Effective mass along ∇z from the ground state's density, in a tetragonal lattice with space group P4₂bc

In the infinite continuum, H = −∇² + (∇²√ρ)/√ρ has ground state √ρ, where

ρ = 1 + 0.25 C₁ + 0.25 C₂ + 0.2 C₃
C₁ = sin 2z
C₂ = cos 2x sin z − cos 2y sin z
C₃ = sin 2x sin y − sin x sin 2y

The coordinates are the phases of the reciprocal basis vectors, in which ∇² = ∂x² + ∂y² + 0.25∂z². For small k along ∇z the lowest band is φ|k|². Bound φ = m/m*, which is also a mean-field condensate's superfluid fraction at this density.

Bounds are rounded outwards (lower ones down, upper ones up). Percentages come from the printed numbers.

For periodic u, the state √ρ exp(iκ(z + u)) has energy κ²J, where J = ⟨ρ|∇(z + u)|²⟩ is a mean over the cell. The best u is exact to order κ², so φ = min J/0.25. Subdividing the cell proves 0.25 ≤ ρ ≤ 1.75, so φ ≥ 0.25. By Cauchy–Schwarz, any conserved current also gives a lower bound. A uniform one gives φ ≥ 1/⟨1/ρ⟩ ≥ 0.89, and straight streamlines (Leggett) the mean of each line's harmonic mean, φ ≥ 0.92. At fixed z, ρ averages to 1 + 0.25 sin 2z, so the best u(z) gives the harmonic mean of that, φ ≤ 0.969.

Any u has a residual r = ∇·ρ∇(z + u), and correcting it would lower J by exactly ⟨r (−∇·ρ∇)⁻¹ r⟩. Replacing ρ there by its extremes puts the minimum between J − R/0.25 and J − R/1.75, where R = ⟨r (−∇²)⁻¹ r⟩. These twelve waves are needed, with −∇²f = tf:

wave | t | mean square
f₁ = cos 2z | 1 | 1/2
f₂ = cos 2x cos z − cos 2y cos z | 4.25 | 1/2
f₃ = sin 2z | 1 | 1/2
f₄ = sin 4z | 4 | 1/2
f₅ = cos 2x sin z − cos 2y sin z | 4.25 | 1/2
f₆ = sin 2x sin y cos z + sin x sin 2y cos z | 5.25 | 1/4
f₇ = sin 2x sin y cos 2z − sin x sin 2y cos 2z | 6 | 1/4
f₈ = cos 2x sin 3z − cos 2y sin 3z | 6.25 | 1/2
f₉ = cos 2x cos 2y sin 2z | 9 | 1/8
f₁₀ = sin 3x sin 2y cos z + sin 2x sin 3y cos z | 13.25 | 1/4
f₁₁ = cos 4x sin 2z + cos 4y sin 2z | 17 | 1/2
f₁₂ = sin 4x sin y cos z + sin x sin 4y cos z | 17.25 | 1/4

∇z·∇C₁ = 0.5 f₁, ∇z·∇C₂ = 0.25 f₂ and ∇z·∇C₃ = 0. So u = 0 has r = 0.125 f₁ + 0.0625 f₂ and R = 0.125²×(1/2)/1 + 0.0625²×(1/2)/4.25 ≈ 0.008272, giving 0.867 ≤ φ ≤ 0.982, which gains nothing from below. Next vary u in f₁ and f₂.

−∇·(C₁∇f₁) = f₄
−∇·(C₂∇f₁) = −(1/4) f₅ + (3/4) f₈
−∇·(C₃∇f₁) = f₇
−∇·(C₁∇f₂) = (15/8) f₅ + (19/8) f₈
−∇·(C₂∇f₂) = (1/4) f₃ − (9/2) f₉ + (17/8) f₁₁
−∇·(C₃∇f₂) = (9/8) f₆ − (25/8) f₁₀ + (33/8) f₁₂

With coefficients c₁ and c₂, J = 0.25 − 0.125 c₁ − 0.0625 c₂ + 0.5 c₁² + 2.125 c₂². Near its minimum, u = 0.12 f₁ + 0.01 f₂ has J ≈ 0.24179 and
r = 0.005 f₁ + 0.02 f₂ − 0.000625 f₃ − 0.03 f₄ + 0.0028125 f₅ − 0.00225 f₆ − 0.024 f₇ − 0.0284375 f₈ + 0.01125 f₉ + 0.00625 f₁₀ − 0.0053125 f₁₁ − 0.00825 f₁₂.
Then R ≈ 0.0002664 (its largest parts being 42% from f₄, 24% from f₈ and 18% from f₂), so 0.9628 ≤ φ ≤ 0.9666. The best u has the symmetry of ∇z·∇ρ, and all such waves up to a cutoff give:

symmetrized waves in u | J/0.25 ≤ | φ ≥ | φ ≤ | width/(1 − φ) | time
10 with t ≤ 4.25 | 0.9665 | 0.9643 | 0.9662 | 5.6% | 1 ms
26 with t ≤ 8 | 0.96595 | 0.96555 | 0.96590 | 1.0% | 1 ms
60 with t ≤ 15.25 | 0.96587 | 0.96574 | 0.96585 | 0.32% | 2 ms
137 with t ≤ 25.25 | 0.9658301 | 0.9658192 | 0.9658285 | 0.027% | 6 ms
303 with t ≤ 43 | 0.96582664 | 0.96582561 | 0.96582650 | 0.0026% | 9 ms

So 1.03538264 ≤ m*/m ≤ 1.03538361. Second order in ρ − 1 gives 1 − 0.008272/0.25, which is provably too high, by about 3.2% of 1 − φ. Along ∇x, φ lies in [0.9735, 0.9736], so that direction is lighter.

Changing the modulation gives:

ρ | second order | certified φ
1 + 0.125 C₁ + 0.125 C₂ + 0.1 C₃ | 0.9917 | [0.9916, 0.9917]
1 + 0.25 C₂ + 0.2 C₃ | 0.9982 | [0.9981, 0.9982]
1 + 0.25 C₁ + 0.2 C₃ | 0.9688 | [0.9681, 0.9682]
1 + 0.25 C₁ + 0.25 C₂ | 0.9669 | [0.9659, 0.9660]